Staging in an intercalation compound, with V₂, V₃, V₄, V₅, V₆ and μ

Each gallery of an infinite layered host is empty or full, n = 0 or 1, and full galleries must be at least 2 apart. The energy is the sum over i of w = V₂nᵢ₋₂nᵢ + V₃nᵢ₋₃nᵢ + V₄nᵢ₋₄nᵢ + V₅nᵢ₋₅nᵢ + V₆nᵢ₋₆nᵢ − μnᵢ. Bound the least energy per gallery, E₀, over all sequences, for (V₂, V₃, V₄, V₅, V₆, μ) = (1, 3, 3, 3, 1, 8), (1, 4, 2, −2, −1, 3), (8, 8, −1, 5, 6, 14) and (2, 1, −2, 2, 1, 4).

A sequence is a walk v → v′ on 21 states, the last six symbols, and w(x) is the cost of appending x, with × if that is forbidden. For any function u, u(v′) − u(v) telescopes, so E₀ ≥ min [w + u(v′) − u(v)] over all steps. Any cycle's mean cost is an upper bound, and the best u reaches the minimum mean cycle.

For (1, 3, 3, 3, 1, 8), no step is cheaper than appending 1 to 000000, so E₀ ≥ −8. Howard's policy iteration chooses one step p from each state, at first the cheapest. It keeps the best cycle, reroutes the states that miss it, and solves u(v) = w − (cycle mean) + u(v′) along p. The next round takes the steps of least w + u(v′). The table gives each round's p, after rerouting, and its u.

v | w(0) | w(1) | p₁ | u₁ | p₂ | u₂ | p₃ | u₃ | p₄ | u₄ | p₅ | u₅
000000 | 0 | −8 | 1 | −23/2 | 1 | −23/2 | 1 | −25/4 | 1 | −31/5 | 1 | −31/5
000001 | 0 | × | 0 | −5 | 0 | −5 | 0 | 0 | 0 | 0 | 0 | 0
000010 | 0 | −7 | 1 | −13/2 | 1 | −13/2 | 1 | −7/4 | 1 | −9/5 | 1 | −9/5
000100 | 0 | −5 | 1 | −11/2 | 0 | −6 | 0 | −1/2 | 0 | −2/5 | 0 | −2/5
000101 | 0 | × | 0 | −1 | 0 | −1 | 0 | 7/2 | 0 | 17/5 | 0 | 17/5
001000 | 0 | −5 | 1 | −15/2 | 1 | −15/2 | 1 | −9/4 | 1 | −11/5 | 1 | −11/5
001001 | 0 | × | 0 | −2 | 0 | −2 | 0 | 3 | 0 | 16/5 | 0 | 3
001010 | 0 | −4 | 1 | −5/2 | 1 | −5/2 | 0 | 7/4 | 1 | 8/5 | 1 | 8/5
010000 | 0 | −5 | 1 | −17/2 | 0 | −9 | 0 | −7/2 | 0 | −17/5 | 0 | −17/5
010001 | 0 | × | 0 | −4 | 0 | −4 | 0 | 1 | 0 | 1 | 0 | 1
010010 | 0 | −4 | 1 | −7/2 | 1 | −7/2 | 0 | 5/4 | 0 | 7/5 | 1 | 6/5
010100 | 0 | −2 | 1 | −5/2 | 0 | −6 | 0 | 0 | 0 | 1/5 | 0 | 1/5
010101 | 0 | × | 0 | 0 | 0 | 0 | 0 | 7/2 | 0 | 19/5 | 0 | 19/5
100000 | 0 | −7 | 1 | −21/2 | 1 | −21/2 | 1 | −21/4 | 1 | −26/5 | 1 | −26/5
100001 | 0 | × | 0 | −5 | 0 | −5 | 0 | 0 | 0 | 0 | 0 | 0
100010 | 0 | −6 | 1 | −11/2 | 1 | −11/2 | 1 | −3/4 | 1 | −4/5 | 1 | −4/5
100100 | 0 | −4 | 1 | −9/2 | 0 | −6 | 0 | −1/2 | 0 | −2/5 | 0 | −2/5
100101 | 0 | × | 0 | −1 | 0 | −1 | 0 | 7/2 | 0 | 17/5 | 0 | 17/5
101000 | 0 | −4 | 1 | −13/2 | 0 | −15/2 | 0 | −7/4 | 0 | −8/5 | 0 | −8/5
101001 | 0 | × | 0 | −2 | 0 | −2 | 0 | 3 | 0 | 16/5 | 0 | 3
101010 | 0 | −3 | 1 | −3/2 | 1 | −3/2 | 0 | 7/4 | 0 | 2 | 0 | 2

Gaps are relative to the full range of the energy per gallery, from the minimum to the maximum mean cycle, 9/5.
Round 1: repeating (01) gives E₀ ≤ −3/2. The worst step, 010100 → 101000, gives E₀ ≥ −13/2 + 5/2 = −4, a gap of 139%.
Round 2: repeating (01) gives E₀ ≤ −3/2. The worst step, 101010 → 010100, gives E₀ ≥ −6 + 3/2 = −9/2, a gap of 167%.
Round 3: repeating (01000001) gives E₀ ≤ −7/4. The worst step, 001010 → 010101, gives E₀ ≥ −4 + 7/2 − 7/4 = −9/4, a gap of 28%.
Round 4: repeating (0101000001) gives E₀ ≤ −9/5. The worst step, 010010 → 100101, gives E₀ ≥ −4 + 17/5 − 7/5 = −2, a gap of 11%.
Round 5: repeating (0101000001) gives E₀ ≤ −9/5. Take u = u₅. Then no excess Δ = w + u(v′) − u(v) + 9/5 is negative:

v | u | Δ(0) | Δ(1)
000000 | −31/5 | 9/5 | 0
000001 | 0 | 0 | ×
000010 | −9/5 | 16/5 | 0
000100 | −2/5 | 0 | 1/5
000101 | 17/5 | 0 | ×
001000 | −11/5 | 3/5 | 0
001001 | 3 | 0 | ×
001010 | 8/5 | 2/5 | 0
010000 | −17/5 | 0 | 1/5
010001 | 1 | 0 | ×
010010 | 6/5 | 1/5 | 0
010100 | 1/5 | 0 | 13/5
010101 | 19/5 | 0 | ×
100000 | −26/5 | 4/5 | 0
100001 | 0 | 0 | ×
100010 | −4/5 | 11/5 | 0
100100 | −2/5 | 0 | 6/5
100101 | 17/5 | 0 | ×
101000 | −8/5 | 0 | 2/5
101001 | 3 | 0 | ×
101010 | 2 | 0 | 3/5

Δ vanishes along 010101 → 101010 → 010100 → 101000 → 010000 → 100000 → 000001 → 000010 → 000101 → 001010 → 010101, which repeats (0000010101), with spacings 6, 2 and 2, so E₀ = (2V₂ + V₄ + V₆ − 3μ)/10 = −9/5. No other cycle ties. A cheapest fault, …(0000010101) 000010101 (0000010101)…, pays 1/5 on 010000 → 100001. Now vary μ alone. As E₀ is concave, certificates at the crossings and limits (not shown) prove the whole table.

a ground state | E₀ | range
(0) | 0 | μ ≤ 0
(0000001) | −μ/7 | 0 ≤ μ ≤ 7/5
(000000101) | (1 − 2μ)/9 | 7/5 ≤ μ ≤ 5
(00000101) | (1 − μ)/4 | 5 ≤ μ ≤ 7
(0000010101) | (6 − 3μ)/10 | 7 ≤ μ ≤ 26/3
(00010101) | (10 − 3μ)/8 | 26/3 ≤ μ ≤ 10
(01) | (5 − μ)/2 | μ ≥ 10

For (1, 4, 2, −2, −1, 3), no step is cheaper than appending 1 to 010000, so E₀ ≥ −2 − 3 = −5.

v | w(0) | w(1) | p₁ | u₁ | p₂ | u₂ | p₃ | u₃
000000 | 0 | −3 | 1 | −1 | 1 | −1 | 1 | −1
000001 | 0 | × | 0 | 1 | 0 | 1 | 0 | 1
000010 | 0 | −2 | 1 | 0 | 1 | 0 | 1 | 0
000100 | 0 | 1 | 0 | 1 | 0 | −1 | 0 | −1
000101 | 0 | × | 0 | 1 | 0 | 1 | 0 | 1
001000 | 0 | −1 | 1 | 0 | 0 | −2 | 0 | −2
001001 | 0 | × | 0 | −1 | 0 | −1 | 0 | −1
001010 | 0 | 0 | 0 | 0 | 0 | 0 | 0 | 0
010000 | 0 | −5 | 1 | −3 | 1 | −3 | 1 | −3
010001 | 0 | × | 0 | 0 | 0 | 0 | 0 | 0
010010 | 0 | −4 | 1 | −2 | 1 | −2 | 1 | −2
010100 | 0 | −1 | 1 | −1 | 1 | −1 | 1 | −1
010101 | 0 | × | 0 | 1 | 0 | 1 | 0 | 1
100000 | 0 | −4 | 1 | −2 | 1 | −2 | 1 | −2
100001 | 0 | × | 0 | 1 | 0 | 1 | 0 | 1
100010 | 0 | −3 | 1 | −1 | 1 | −1 | 1 | −1
100100 | 0 | 0 | 0 | 1 | 1 | 0 | 0 | −1
100101 | 0 | × | 0 | 1 | 0 | 1 | 0 | 1
101000 | 0 | −2 | 1 | −1 | 0 | −2 | 0 | −2
101001 | 0 | × | 0 | −1 | 0 | −1 | 0 | −1
101010 | 0 | −1 | 0 | 0 | 0 | 0 | 0 | 0

Gaps are relative to the full range, 1.
Round 1: repeating (01010) gives E₀ ≤ −1. The worst step, 001000 → 010000, gives E₀ ≥ −3, a gap of 200%.
Round 2: repeating (01010) gives E₀ ≤ −1. The worst step, 100100 → 001000, gives E₀ ≥ −2, a gap of 100%.
Round 3: repeating (01010) gives E₀ ≤ −1. Take u = u₃. Then no excess Δ = w + u(v′) − u(v) + 1 is negative:

v | u | Δ(0) | Δ(1)
000000 | −1 | 1 | 0
000001 | 1 | 0 | ×
000010 | 0 | 0 | 0
000100 | −1 | 0 | 2
000101 | 1 | 0 | ×
001000 | −2 | 0 | 2
001001 | −1 | 0 | ×
001010 | 0 | 0 | 2
010000 | −3 | 2 | 0
010001 | 0 | 0 | ×
010010 | −2 | 2 | 0
010100 | −1 | 0 | 0
010101 | 1 | 0 | ×
100000 | −2 | 2 | 0
100001 | 1 | 0 | ×
100010 | −1 | 1 | 0
100100 | −1 | 0 | 1
100101 | 1 | 0 | ×
101000 | −2 | 0 | 1
101001 | −1 | 0 | ×
101010 | 0 | 0 | 1

Δ vanishes along 100001 → 000010 → 000100 → 001000 → 010000 → 100001, which repeats (00001), which is stage 5, so E₀ = (V₅ − μ)/5 = −1. Other cycles, such as (00101) and (0000101), have no excess either. In all, 14 steps on 12 states lie on such cycles. The largest eigenvalue of their adjacency matrix is the root 1.1793 of x¹⁰ − 2x⁵ − x³ + 1, whose logarithm, 0.165, is the residual entropy per gallery. Now vary μ alone.

a ground state | E₀ | range
(0) | 0 | μ ≤ −2
(00001) | (−2 − μ)/5 | −2 ≤ μ ≤ 3
(00101) | (1 − 2μ)/5 | 3 ≤ μ ≤ 8
(01) | (2 − μ)/2 | μ ≥ 8

For (8, 8, −1, 5, 6, 14), no step is cheaper than appending 1 to 001000, so E₀ ≥ −1 − 14 = −15.

v | w(0) | w(1) | p₁ | u₁ | p₂ | u₂ | p₃ | u₃
000000 | 0 | −14 | 1 | −49/2 | 1 | 21/4 | 1 | −11/4
000001 | 0 | × | 0 | −11 | 0 | 31/2 | 0 | 15/2
000010 | 0 | −6 | 1 | −23/2 | 1 | 47/4 | 0 | 15/4
000100 | 0 | −6 | 1 | −23/2 | 0 | 0 | 0 | 0
000101 | 0 | × | 0 | −6 | 0 | 14 | 0 | 27/2
001000 | 0 | −15 | 1 | −25 | 1 | −15/4 | 1 | −15/4
001001 | 0 | × | 0 | −6 | 0 | 15/2 | 0 | 15/2
001010 | 0 | −7 | 1 | −13/2 | 1 | 41/4 | 0 | 39/4
010000 | 0 | −9 | 1 | −39/2 | 1 | 41/4 | 1 | 9/4
010001 | 0 | × | 0 | −21/2 | 0 | 15/2 | 0 | 15/2
010010 | 0 | −1 | 1 | −13/2 | 0 | 15/4 | 0 | 15/4
010100 | 0 | −1 | 1 | −13/2 | 0 | 6 | 0 | 6
010101 | 0 | × | 0 | 0 | 0 | 27/2 | 0 | 27/2
100000 | 0 | −8 | 1 | −37/2 | 0 | 9 | 0 | 1
100001 | 0 | × | 0 | −11 | 0 | 31/2 | 0 | 15/2
100010 | 0 | 0 | 0 | −11 | 0 | 15/4 | 0 | 15/4
100100 | 0 | 0 | 0 | −49/2 | 0 | 0 | 0 | 0
100101 | 0 | × | 0 | −6 | 0 | 14 | 0 | 27/2
101000 | 0 | −9 | 1 | −19 | 1 | 9/4 | 1 | 9/4
101001 | 0 | × | 0 | −6 | 0 | 15/2 | 0 | 15/2
101010 | 0 | −1 | 1 | −1/2 | 0 | 39/4 | 0 | 39/4

Gaps are relative to the full range, 15/4.
Round 1: repeating (01) gives E₀ ≤ −1/2. The worst step, 010010 → 100100, gives E₀ ≥ −49/2 + 13/2 = −18, a gap of 467%.
Round 2: repeating (0100) gives E₀ ≤ −15/4. The worst step, 000010 → 000100, gives E₀ ≥ −47/4, a gap of 213%.
Round 3: repeating (0100) gives E₀ ≤ −15/4. Take u = u₃. Then no excess Δ = w + u(v′) − u(v) + 15/4 is negative:

v | u | Δ(0) | Δ(1)
000000 | −11/4 | 15/4 | 0
000001 | 15/2 | 0 | ×
000010 | 15/4 | 0 | 15/2
000100 | 0 | 0 | 21/4
000101 | 27/2 | 0 | ×
001000 | −15/4 | 39/4 | 0
001001 | 15/2 | 0 | ×
001010 | 39/4 | 0 | 1/2
010000 | 9/4 | 5/2 | 0
010001 | 15/2 | 0 | ×
010010 | 15/4 | 0 | 25/2
010100 | 6 | 0 | 17/4
010101 | 27/2 | 0 | ×
100000 | 1 | 0 | 9/4
100001 | 15/2 | 0 | ×
100010 | 15/4 | 0 | 27/2
100100 | 0 | 0 | 45/4
100101 | 27/2 | 0 | ×
101000 | 9/4 | 15/4 | 0
101001 | 15/2 | 0 | ×
101010 | 39/4 | 0 | 13/2

Δ vanishes along 010001 → 100010 → 000100 → 001000 → 010001, which repeats (0001), which is stage 4, so E₀ = (V₄ − μ)/4 = −15/4. No other cycle ties. A cheapest fault, …(0001) 0010001 (0001)…, pays 21/4 on 000100 → 001001. Now vary μ alone.

a ground state | E₀ | range
(0) | 0 | μ ≤ −1
(0001) | (−1 − μ)/4 | −1 ≤ μ ≤ 27
(01) | (13 − μ)/2 | μ ≥ 27

For (2, 1, −2, 2, 1, 4), no step is cheaper than appending 1 to 001000, so E₀ ≥ −2 − 4 = −6.

v | w(0) | w(1) | p₁ | u₁ | p₂ | u₂
000000 | 0 | −4 | 1 | −5/2 | 1 | −5/2
000001 | 0 | × | 0 | 0 | 0 | 0
000010 | 0 | −2 | 1 | −3/2 | 1 | −3/2
000100 | 0 | −3 | 0 | −2 | 0 | −2
000101 | 0 | × | 0 | −1 | 0 | −1
001000 | 0 | −6 | 1 | −7/2 | 1 | −7/2
001001 | 0 | × | 0 | 1 | 0 | 1
001010 | 0 | −4 | 1 | −5/2 | 1 | −5/2
010000 | 0 | −2 | 1 | −1/2 | 1 | −1/2
010001 | 0 | × | 0 | 1 | 0 | 1
010010 | 0 | 0 | 0 | −1/2 | 0 | −1/2
010100 | 0 | −1 | 1 | 3/2 | 0 | −1
010101 | 0 | × | 0 | 0 | 0 | 0
100000 | 0 | −3 | 1 | −3/2 | 1 | −3/2
100001 | 0 | × | 0 | 0 | 0 | 0
100010 | 0 | −1 | 1 | −1/2 | 1 | −1/2
100100 | 0 | −2 | 0 | −2 | 0 | −2
100101 | 0 | × | 0 | −1 | 0 | −1
101000 | 0 | −5 | 1 | −5/2 | 1 | −5/2
101001 | 0 | × | 0 | 1 | 0 | 1
101010 | 0 | −3 | 1 | −3/2 | 1 | −3/2

Gaps are relative to the full range, 3/2.
Round 1: repeating (01) gives E₀ ≤ −3/2. The worst step, 010100 → 101000, gives E₀ ≥ −5/2 − 3/2 = −4, a gap of 167%.
Round 2: repeating (01) gives E₀ ≤ −3/2. Take u = u₂. Then no excess Δ = w + u(v′) − u(v) + 3/2 is negative:

v | u | Δ(0) | Δ(1)
000000 | −5/2 | 3/2 | 0
000001 | 0 | 0 | ×
000010 | −3/2 | 1 | 0
000100 | −2 | 0 | 3/2
000101 | −1 | 0 | ×
001000 | −7/2 | 9/2 | 0
001001 | 1 | 0 | ×
001010 | −5/2 | 3 | 0
010000 | −1/2 | 1/2 | 0
010001 | 1 | 0 | ×
010010 | −1/2 | 0 | 1
010100 | −1 | 0 | 5/2
010101 | 0 | 0 | ×
100000 | −3/2 | 1/2 | 0
100001 | 0 | 0 | ×
100010 | −1/2 | 0 | 0
100100 | −2 | 0 | 5/2
100101 | −1 | 0 | ×
101000 | −5/2 | 7/2 | 0
101001 | 1 | 0 | ×
101010 | −3/2 | 2 | 0

Δ vanishes along 010101 → 101010 → 010101, which repeats (01), which is stage 2, so E₀ = (V₂ + V₄ + V₆ − μ)/2 = −3/2. The only other such cycle, (0001), shares no state with it, so there is no residual entropy. Now vary μ alone.

a ground state | E₀ | range
(0) | 0 | μ ≤ −2
(0001) | (−2 − μ)/4 | −2 ≤ μ ≤ 4
(01) | (1 − μ)/2 | μ ≥ 4